Extended Bose–Hubbard model on the honeycomb lattice at filling 1

Each site of the infinite honeycomb lattice holds any number of bosons, n = b†b. A site has 3 neighbours.
H = −Σ_⟨ij⟩ K_ij + 3 Σ_⟨ij⟩ n_i n_j + Σ u_i, with K_ij = b_i†b_j + h.c. and u = 15n(n − 1).
Bound e, the lowest energy per site at mean density ⟨n⟩ = 1.

Bounds and percentage ranges are rounded outwards (lower ends down, upper ends up). Gaps and other percentages come from the printed numbers.

Anderson's bound writes H as a sum of overlapping cluster Hamiltonians h, each at least its lowest level. A chemical potential handles the density: replacing u by v = u − 10.5n shifts e by −10.5. Each h conserves N = Σ n, so small N can be diagonalized (levels at or near the minimum are rounded down, to certified floors). For the tail of large N, h is bounded by a sum of one-site floors, since ±K_ij ≤ n_i + n_j, and n_i n_j ≥ 0.
A bond has h = −K₁₂ + 3n₁n₂ + (1/3)(v₁ + v₂). On |1, 1⟩, |2, 0⟩ (symmetrized) it is [−4, −2; −2, 3]. For N = 0…2 the lowest levels are 0, −4.5, −4.5312. For whole n the floor is 5n² − 9.5n ≥ 5n − 9.5 on each end, so h ≥ 5N − 19, which is at least −4 from N = 3 on. So e ≥ 10.5 + 3/2 × (−4.5312) ≥ 3.703.

For the star of bonds around a site, let h be 0.86u − 16.18n at the centre, plus the mean of 0.14u − 4.67n − 1.5K + 4.5n n_centre over its 3 neighbours. For N = 0…7 the lowest levels are 0, −16.231, −16.496, −16.625, −16.6274, −15.576, −14.323, −12.856, and none is below −10.514 from there to N = 13. For whole n the floor is 12.9n² − 30.58n ≥ 3n − 20.68 on the centre and 0.7n² − (827/300)n ≥ 3n − 887/75 on each of 3 tips, so h ≥ 3N − 56.16, which is at least −14.16 from N = 14 on. The stars add up to H with u replaced by u − 20.85n, so e ≥ 20.85 − 16.6274 ≥ 4.222.

Trial states bound e from above. The best Gutzwiller product of one-site states that was found has n = 1. On-site energy 0, neighbours' interaction 4.5 and hopping 0 give e ≤ 4.500. Products of clusters of 2 sites, holding 1/3 of the bonds, give 4.427. Those of 4 sites, holding 1/2 of the bonds, give 4.390. A pair gas starts from n = 1 everywhere, with energy 4.5. Exciting a bond to (|2, 0⟩ + |0, 2⟩)/√2 costs Δ = 27, with matrix element τ = 2. Let ψ be the square root of a distribution that excites disjoint bonds with weight y² each, y = 0.072. As ψ ≥ 0 and no off-diagonal element of H is positive, other hops can be dropped, and a bond that is excited with probability w adds at most w(Δ − 2τ/y). The monomer–dimer recursion gives w ≥ 0.005053. With 3/2 bonds per site that adds at most −0.216, so e ≤ 4.284.

In the table, a cluster's bonds first have equal weights within a class, each with its share of its ends. Then each u, n, K_ij and n_i n_j gets its own weight. The chemical potential is optimized for every entry. Sectors up to the listed N are certified one by one, on symmetric states, which hold the lowest level by Perron–Frobenius. A double star is a bond and every bond that touches it. An asterisk means that the tail's floor is reached, so a higher N could do better. Gaps from the reweighted bounds to 4.284 are relative to T = 0.421, the size of the retained hopping energy in the pair gas.
clusters | sites | N ≤ | states in the largest sector | e ≥ (equal) | e ≥ (reweighted) | gap | seconds
bonds | 2 | 24 | 13 | 3.703 | 3.703 | 138% | 0.07
stars | 4 | 12 | 102 | 4.141 | 4.222 | 15% | 0.4
double stars | 6 | 23 | 14742 | 4.171 | 4.252* | 7.6% | 10
hexagons | 6 | 11 | 392 | 4.149 | 4.149 | 32% | 0.1

For the double stars, leaving the weights of n, of u or of the bonds unoptimized gives 4.226, 4.181 or 4.223. With all weights free, also making equivalent sites agree on every P(n) up to n = 4 gives 4.253. Thus 4.253 ≤ e ≤ 4.284, and the Gutzwiller bound is too high by 51% to 59% of T.

With the hopping scaled by s, using reweighted stars:
s | e ≥ | Gutzwiller e ≤ | its largest |⟨b⟩|
1/4 | 4.484 | 4.500 | 0
1/2 | 4.436 (limited by the tail) | 4.500 | 0
3/4 | 4.352 | 4.500 | 0
5/4 | 4.044 | 4.500 | 0
3/2 | 3.814 | 4.500 | 0
2 | 3.193 | 4.400 | 0.47
As e is concave in s, the true hopping energy at s = 1 is at least (3.814 − 4.284)/0.5 = −0.94 and at most (4.284 − 4.436)/0.5 = −0.304.